Lower bounds from smaller clusters, for charges (+3, −1, −2, −2, +2) of masses (3, 3, 3, 3, 1)

Five point charges move in continuous three-dimensional space, with H = Σ pᵢ²/2mᵢ + Σᵢ<ⱼ qᵢqⱼ/rᵢⱼ and ħ = 1. Particles 1 to 5 have charges +3, −1, −2, −2, +2 and masses 3, 3, 3, 3, 1. E is the bottom of the spectrum, at zero total momentum, with identical particles symmetric in space. Labels such as 12 name groups of particles. Bound E by splitting H.

Bounds are rounded outwards (lower ones down, upper ones up), with each ν in the sums over pairs rounded down. Gaps, and percentages of them, come from the printed numbers.

If H is split into pieces, E is at least the sum of their ground energies. An attraction −g/r with kinetic energy νk²/2, where the momentum k is conjugate to the separation, has the ground energy −g²/(2ν). An isolated pair has ν = 1/mᵢ + 1/mⱼ:
attracting pairs | g | ν | energy alone
12 | 3 | 2/3 | −6.75
13, 14 | 6 | 2/3 | −27
25 | 2 | 4/3 | −1.5
35, 45 | 4 | 4/3 | −6

Drop the repulsions (15, 23, 24, 34) and divide each particle's kinetic energy equally among its attractions. Rounded down, the pairs get ν₁₂ = ν₁₃ = ν₁₄ = 5/18; ν₂₅ = ν₃₅ = ν₄₅ = 0.5, so E ≥ −½[9/(5/18) + 2 × 36/(5/18) + 4/0.5 + 2 × 16/0.5] = −181.80. Better, particle 1 gives 0.5 to 13 and 0.5 to 14; 2 gives 0.92 to 12 and 0.08 to 25; 3 gives all to 13; 4 gives all to 14; 5 gives 0.18 to 25, 0.41 to 35 and 0.41 to 45. Then ν₁₂ = 0.3066; ν₁₃ = ν₁₄ = 0.5; ν₂₅ = 0.2066; ν₃₅ = ν₄₅ = 0.41, and E ≥ −½[9/0.3066 + 2 × 36/0.5 + 4/0.2066 + 2 × 16/0.41] ≥ −135.39.

At zero total momentum p₁ can be eliminated, and any combination Σcₙpₙ with cⱼ − cᵢ = 1 (and c₁ = 0) is conjugate to the separation of i and j. A semidefinite program picks
k₁₂ = p₂ + 0.163p₃ + 0.163p₄ + 0.28p₅, ν₁₂ = 0.434
k₁₃ = 0.365p₂ + p₃ + 0.29p₄ + 0.487p₅, ν₁₃ = 0.581
k₁₄ = 0.365p₂ + 0.29p₃ + p₄ + 0.487p₅, ν₁₄ = 0.581
k₂₅ = −0.417p₂ + 0.032p₃ + 0.032p₄ + 0.583p₅, ν₂₅ = 0.38
k₃₅ = 0.09p₂ − 0.177p₃ + 0.068p₄ + 0.823p₅, ν₃₅ = 0.659
k₄₅ = 0.09p₂ + 0.068p₃ − 0.177p₄ + 0.823p₅, ν₄₅ = 0.659
To three decimals, Σνk² is 0.666p₂² + 0.665p₃² + 0.665p₄² + 1.331p₅² + 0.666p₂·p₃ + 0.666p₂·p₄ + 0.667p₂·p₅ + 0.666p₃·p₄ + 0.666p₃·p₅ + 0.666p₄·p₅, and twice the kinetic energy is 0.667p₂² + 0.667p₃² + 0.667p₄² + 1.333p₅² + 0.667p₂·p₃ + 0.667p₂·p₄ + 0.667p₂·p₅ + 0.667p₃·p₄ + 0.667p₃·p₅ + 0.667p₄·p₅. Unrounded, the latter minus the former is positive semidefinite. So E ≥ −½[9/0.434 + 2 × 36/0.581 + 4/0.38 + 2 × 16/0.659] ≥ −101.88.

A triple can also keep part of a repulsion. Each takes a positive part of the kinetic form, which fixes its three ν (rounded here, with their shares of the isolated values; the rest of each is spent in triples that lack that pair). Its energy is at least inf (hφ)/φ for its Hamiltonian h and any φ > 0 (Barta). Here log φ is a polynomial of 255 terms in compactified distances, and Bernstein expansions verify the infimum. With optimized shares:
123 (and likewise 124): potential −1.365/r₁₂ − 0.84/r₁₃ + 1.28/r₂₃, with ν₁₂ = 0.24727 (37%), ν₁₃ = 0.09712 (15%), ν₂₃ = 0.06825 (10%). Its pair 12 alone would have −3.768, and the triple is above −3.807.
134: potential −3.42/r₁₃ − 3.42/r₁₄ + 3.88/r₃₄, with ν₁₃ = 0.3506 (53%), ν₁₄ = 0.3506 (53%), ν₃₄ = 0.0835 (13%). Its pair 13 alone would have −16.68, and the triple is above −16.863.
125: potential −0.27/r₁₂ − 0.4/r₂₅ + 0.36/r₁₅, with ν₁₂ = 0.06866 (10%), ν₂₅ = 0.12962 (9.7%), ν₁₅ = 0.01369 (1.0%). Its pair 25 alone would have −0.617, and the triple is above −0.624.
135 (and likewise 145): potential −1.74/r₁₃ − 3.16/r₃₅ + 2.82/r₁₅, with ν₁₃ = 0.2126 (32%), ν₃₅ = 0.6556 (49%), ν₁₅ = 0.1849 (14%). Its pair 35 alone would have −7.616, and the triple is above −7.669.
235 (and likewise 245): potential −0.8/r₂₅ − 0.64/r₃₅ + 0.72/r₂₃, with ν₂₅ = 0.2833 (21%), ν₃₅ = 0.2014 (15%), ν₂₃ = 0.0104 (1.6%). Its pair 25 alone would have −1.130, and the triple is above −1.257.
345: potential −0.2/r₃₅ − 0.2/r₄₅ + 0.12/r₃₄, with ν₃₅ = 0.07579 (5.7%), ν₄₅ = 0.07579 (5.7%), ν₃₄ = 0.00093 (0.14%). Its pair 35 alone would have −0.264, and the triple is above −0.439.
So E ≥ −2 × 3.807 − 16.863 − 0.624 − 2 × 7.669 − 2 × 1.257 − 0.439 ≥ −43.40.

From above, 300 correlated Gaussians give E ≤ −38.19, in ball arithmetic. Relative to that energy:
pieces | E ≥ | gap | seconds
pairs, equal shares | −181.80 | 376% | –
pairs, tuned shares | −135.39 | 255% | –
pairs, mixed momenta | −101.88 | 167% | 0.04
triples | −43.40 | 14% | 120
Thus −43.40 ≤ E ≤ −38.19, from the row for triples. Triples close 92% of the gap that pairs leave.

The rest is uncertified. The triples' own trial energies add up to −43.01, so up to about 7.5% of their gap comes from bounding them, and the rest from the splitting. With the repulsions dropped, the best triples would give about −99.3. In the Gaussian state the repulsion is 10.7 (15), 5.08 (23, 24) and 16.2 (34), or 50% of the pairs' gap of 63.69. Each triple's mean in that state exceeds its bound. The last column is the loss, relative to |E|, of the best splitting without that triple and its copies.
triple | mean | excess, over all copies | loss without it
123 (×2) | −3.381 | 0.852 | 15%
134 | −15.590 | 1.273 | 45%
125 | −0.139 | 0.485 | under 0.5%
135 (×2) | −6.910 | 1.518 | 39%
235 (×2) | −0.897 | 0.720 | 6.0%
345 | −0.092 | 0.347 | under 0.5%

The relaxations' optimal ⟨1/r⟩, beside the Gaussian state's:
pairs | coupling | pairs' optimum | triples' optimum | Gaussians
12 | −3 | 6.91 | 3.1 | 1.33
13, 14 | −6 | 10.3 | 6.0 | 7.15
15 | +6 | dropped | 1.4 | 1.79
23, 24 | +2 | dropped | 1.4 | 1.27
25 | −2 | 5.26 | 2.2 | 1.46
34 | +4 | dropped | 2.0 | 4.05
35, 45 | −4 | 6.07 | 2.8 | 1.96